A lower bound from overlapping impurity models for an acyclic C₁₃H₁₅ radical in the Hubbard model

The molecule is C₁₃H₁₅, with the SMILES [CH2]C=C(C(=C)C=C)C(C=C)=CC=C. Its 13 carbons, numbered in that order, have one π orbital each, and the 12 bonds are 1–2–3–4–5, 6–7, 8–9–10, 11–12–13, 3–8, 4–6 and 8–11. The Hamiltonian is H = −t Σ hᵢⱼ + U Σ nᵢ↑nᵢ↓, where hᵢⱼ = Σσ (c†ᵢσ cⱼσ + h.c.) hops along a bond. Here t = 1 and U = 2, so energies are in units of t.

We bound E₀, the lowest energy of this finite lattice model with 13 π electrons, by writing H as small impurity models plus free electrons.

Bounds are rounded outwards (lower ones down, upper ones up). Gaps and their percentages come from the printed numbers.

The Hückel levels are ±2.252, ±1.721, ±1.330, ±1.199, ±0.704, ±0.514 and 0, so 13 free electrons leave an open shell, with one in the orbital at 0. The best determinant found gives −9.262 and a matrix-product state of bond dimension 320 gives E₀ ≤ −10.182. The difference, 0.920, serves as the correlation energy.

Let P be the spin-summed density matrix of free electrons at a temperature τ. For τ = 0.5, the best of seven tried for single atoms, the chemical potential is 0.00 and the occupations, each rounded from its full value, are 1.98, 1.94, 1.87, 1.83, 1.61, 1.47, 1.00, 0.53, 0.39, 0.17, 0.13, 0.06 and 0.02. In P, atom i is tied to just one other orbital, its bath fᵢ ∝ Σ Pᵢⱼcⱼ over j ≠ i. Since 2n↑n↓ = (n − 1)² + (n − 1), we take from H, for each atom, the two-orbital piece (nᵢ − 1)² − vΣσ(c†ᵢσfᵢσ + h.c.), with fᵢ normalized. What remains has no interaction, and the lowest energies of all the parts add up to a lower bound, although the fᵢ overlap. A piece's lowest energy is 0.5 − √(0.25 + 4v²). Below, fᵢ is row i of 100P, rounded and without its smallest entries; v is tuned; and the slack is the piece's mean in the trial state less its bound.

atom | fᵢ ∝ | v | energy ≥ | slack
1 | 66c₂ − 9c₈ − 8c₄ | 0.35 | −0.3603 | 0.077
2 | 66c₁ + 50c₃ − 8c₅ − 7c₁₁ − 6c₆ − 6c₉ | 0.67 | −0.9303 | 0.051
3 | 50c₂ + 45c₈ + 44c₄ − 9c₁₀ − 8c₇ − 7c₁₂ | 0.47 | −0.5648 | 0.140
4 | 59c₅ + 47c₆ + 44c₃ − 8c₁ − 6c₁₁ − 5c₉ | 0.68 | −0.9490 | 0.073
5 | 59c₄ − 12c₇ − 8c₂ − 7c₈ | 0.27 | −0.2360 | 0.086
6 | 67c₇ + 47c₄ − 6c₂ − 5c₈ | 0.53 | −0.6721 | 0.045
7 | 67c₆ − 12c₅ − 8c₃ | 0.41 | −0.4605 | 0.030
8 | 51c₁₁ + 48c₉ + 45c₃ − 10c₁₃ − 9c₁ − 7c₅ − 5c₆ | 0.54 | −0.6902 | 0.086
9 | 67c₁₀ + 48c₈ − 7c₁₂ − 6c₂ − 5c₄ | 0.55 | −0.7084 | 0.046
10 | 67c₉ − 10c₁₁ − 9c₃ + 3c₁₃ | 0.38 | −0.4098 | 0.040
11 | 55c₁₂ + 51c₈ − 10c₁₀ − 7c₂ − 6c₄ | 0.36 | −0.3766 | 0.121
12 | 65c₁₃ + 55c₁₁ − 7c₃ − 7c₉ | 0.68 | −0.9490 | 0.055
13 | 65c₁₂ − 10c₈ + 3c₁₀ | 0.29 | −0.2658 | 0.080

The 13 pieces add up to at least −7.5728. H's one-body matrix less theirs has eigenvalues e = ±1.019, ±0.503, ±0.216, ±0.127, ±0.003 (twice) and 0, and the remainder is Σ e(n − 1) over those orbitals. With 13 electrons Σ e(n − 1) is at least −3.742, so E₀ ≥ −3.742 − 7.5728 = −11.3148. The 13 pieces' slacks add up to 0.930, which is 82% of the 1.1328 between this and the upper bound.

With P unrounded, τ sets how far the baths reach. A piece can also be a bond with its baths (orthogonalized to it and each other), any one-body terms and tuned shares of U. Each bound is found and verified in about 0.2 s for atoms and 0.8 s for bonds, and gaps are shares of the correlation energy.

τ | neighbours' share of Σ Pᵢⱼ², i ≠ j | E₀ ≥ from 13 atoms | gap | E₀ ≥ from 12 bonds | gap
0.1 | 90% | −11.592 | 153% | −10.634 | 49%
0.2 | 92% | −11.471 | 140% | −10.614 | 47%
0.3 | 94% | −11.351 | 127% | −10.590 | 44%
0.5 | 97% | −11.306 | 122% | −10.556 | 41%
0.7 | 99% | −11.377 | 130% | −10.542 | 39%
1 | 99% | −11.512 | 145% | −10.553 | 40%
2 | 99.9% | −11.728 | 168% | −10.651 | 51%

At τ = 0.7, the 14 connected triples with their baths (up to six orbitals, 39 s) give E₀ ≥ −10.365, a gap of 20%. Without baths, the bounds and gaps are −15.441 (572%) for atoms, −13.214 (330%) for bonds, −11.469 (140%) for triples and −10.836 (71%) for connected sets of four. At best, −10.365 ≤ E₀ ≤ −10.182. At other U, the best of those temperatures give:

U | best determinant | E₀ ≤ | τ | E₀ ≥ from atoms | gap | τ | E₀ ≥ from bonds | gap
0.5 | −13.843 | −13.911 | 0.1 | −14.172 | 384% | 0.1 | −13.999 | 129%
1 | −12.257 | −12.527 | 0.2 | −13.081 | 205% | 0.2 | −12.722 | 72%
4 | −5.580 | −6.974 | 1 | −8.641 | 120% | 1 | −7.435 | 33%
8 | −2.945 | −3.993 | 2 | −5.467 | 141% | 2 | −4.349 | 34%